SU(4) fermions at fillings 2/5, 9/10 and 5/2 of the lowest Landau level, with dipolar repulsion

Fermions with four degenerate flavours on the infinite plane are confined to the lowest Landau level, with ν particles per flux quantum. Lengths are in magnetic lengths. Parallel dipoles stand side by side in a frozen Gaussian transverse state with oscillator length 1. The net contact term is tuned to zero, and the rest falls as 1/r³. The pair potential is v(r) = (4/√π) ∫₀^∞ s² exp(−s²r²) ds/(1 + 2s²)^(3/2). We bound ε, the least interaction energy per particle less the uniform mean field, over all flavour states, in this projected model.

Bounds are rounded outwards: lower ones and their terms down, and upper ones (the trial states' energies) up. Gaps and percentages come from the printed numbers.

The guiding centres Rⱼ have a structure factor s = ⟨|Σⱼ exp(ik·Rⱼ)|²⟩/N ≥ 0, averaged over angles and without the mean density's peak. Write x = k² and [f] = ∫s f exp(−x/2) dx. A particle has on average aₘ = 2ν − 2(−1)ᵐ + [Lₘ] ≥ 0 partners of relative angular momentum m, with Laguerre's Lₘ(x). Swapping a pair's flavours gives −(−1)ᵐ, so the SU(4) generators' structure factor, also nonnegative, has moments [Lₘ]′ = 15/2 − (5/4)aₘ for even m and −15/2 + (3/4)aₘ for odd m. Pairs of holes can't be negative in number either, so aₘ ≥ 20 − 40/ν for odd m and 12 − 24/ν for even m. With U = v̂/(4π), ε = ε₀ + [U]/2, where ε₀ = −½∫U exp(−x/2) dx = −0.13299, rounded down. Since s ≥ 0, any W ≤ U has [W] ≤ [U], and any Y ≥ 0 has [Y] ≥ 0. A certificate is a W whose moment the constraints bound from below. Interval arithmetic proves each inequality for all x > 0.

ν = 2/5.
W = 0.103L₀ + 0.014L₁ = 0.117 − 0.014x ≤ U

x | 0.5 | 1 | 2 | 3.3 | 7 | 10 | 15
U | 0.1813 | 0.1374 | 0.0966 | 0.0713 | 0.0419 | 0.0316 | 0.0225
W | 0.1100 | 0.1030 | 0.0890 | 0.0708 | 0.0190 | −0.0230 | −0.0930

So [W] = 0.178 − 0.234ν + 0.103a₀ + 0.014a₁, and ε ≥ −0.13299 + 0.04220 = −0.09079.

ν = 9/10.
W = 0.0406L₀ + 0.0003L₃ = 0.0409 − 0.0009x + 0.0009x²/2 − 0.0003x³/6 ≤ U

x | 0.5 | 1 | 2 | 3.3 | 8.5 | 15
U | 0.1813 | 0.1374 | 0.0966 | 0.0713 | 0.0360 | 0.0225
W | 0.0406 | 0.0404 | 0.0405 | 0.0410 | 0.0351 | −0.0401

So [W] = 0.0806 − 0.0818ν + 0.0406a₀ + 0.0003a₃, and ε ≥ −0.13299 + 0.00349 = −0.12950.

ν = 5/2. No short certificate was found that gains much.

Upper bounds come from Hartree–Fock states with full flavours and one partly filled. Uniform occupation f of a flavour gives its particles fε₀. One crystal with nearly the same aₘ as another is left out.

State | ν = 2/5 | ν = 9/10 | ν = 5/2
uniform occupation | −0.0531 | −0.1196 | −0.1196
stripes | −0.0732 (period 4) | −0.1212 (period 5.8) | −0.1231 (period 3.9)
triangular Wigner crystal | −0.0773 | −0.1216 (of holes) | −0.1235
triangular crystal of 2-particle bubbles | −0.0704 | – | −0.1229

Optimized lower bounds follow, first from the pair constraints up to a given m, and last with one group of them left out.

Constraints | ν = 2/5 | ν = 9/10 | ν = 5/2 | Time
s ≥ 0 alone | −0.1330 | −0.1330 | −0.1330 | –
m ≤ 1 | −0.0905 | −0.1313 | −0.1330 | 0.04 s
m ≤ 3 | −0.0892 | −0.1294 | −0.1330 | 0.05 s
m ≤ 5 | −0.0892 | −0.1294 | −0.1330 | 0.06 s
m ≤ 7 | −0.0892 | −0.1294 | −0.1330 | 0.08 s
m ≤ 11 | −0.0892 | −0.1294 | −0.1330 | 0.1 s
m ≤ 15 | −0.0892 | −0.1294 | −0.1330 | 0.2 s
m ≤ 19 | −0.0891 | −0.1294 | −0.1330 | 0.2 s
m ≤ 19 without aₘ ≥ 0 | −0.1330 | −0.1330 | −0.1330 | –
m ≤ 19 without the flavour channel | −0.0891 | −0.1294 | −0.1330 | –
m ≤ 19 without hole pairs | – | – | −0.1330 | –

With gaps relative to the best trial energy:
At ν = 2/5, −0.0891 ≤ ε ≤ −0.0773 (15%); at maximal polarization, the pair constraints of the one partly filled flavour give ε ≥ −0.0884.
At ν = 9/10, −0.1294 ≤ ε ≤ −0.1216 (6.4%); at maximal polarization, the pair constraints of the one partly filled flavour give ε ≥ −0.1217.
At ν = 5/2, −0.1330 ≤ ε ≤ −0.1235 (7.7%); at maximal polarization, the pair constraints of the one partly filled flavour give ε ≥ −0.1265.

The first amplitudes at the relaxations' optima are uncertified, and 0 means under 0.0005. They're left out for ν = 5/2.

m | 0 | 1 | 2 | 3 | 4 | 5 | 6 | 7
pseudopotential Vₘ | 0.171 | 0.0565 | 0.0291 | 0.0182 | 0.0127 | 0.00950 | 0.00744 | 0.00602
ν = 2/5: aₘ with pair constraints | 0 | 0 | 0 | 0.07 | 5.83 | 0 | 0 | 0
in the best trial state | 0 | 0.58 | 0 | 2.01 | 0 | 2.11 | 0 | 1.28
ν = 9/10: aₘ with pair constraints | 0 | 2.33 | 3.67 | 0 | 0 | 2.36 | 6.67 | 0
in the best trial state | 0 | 3.56 | 0 | 3.56 | 0 | 3.56 | 0 | 3.56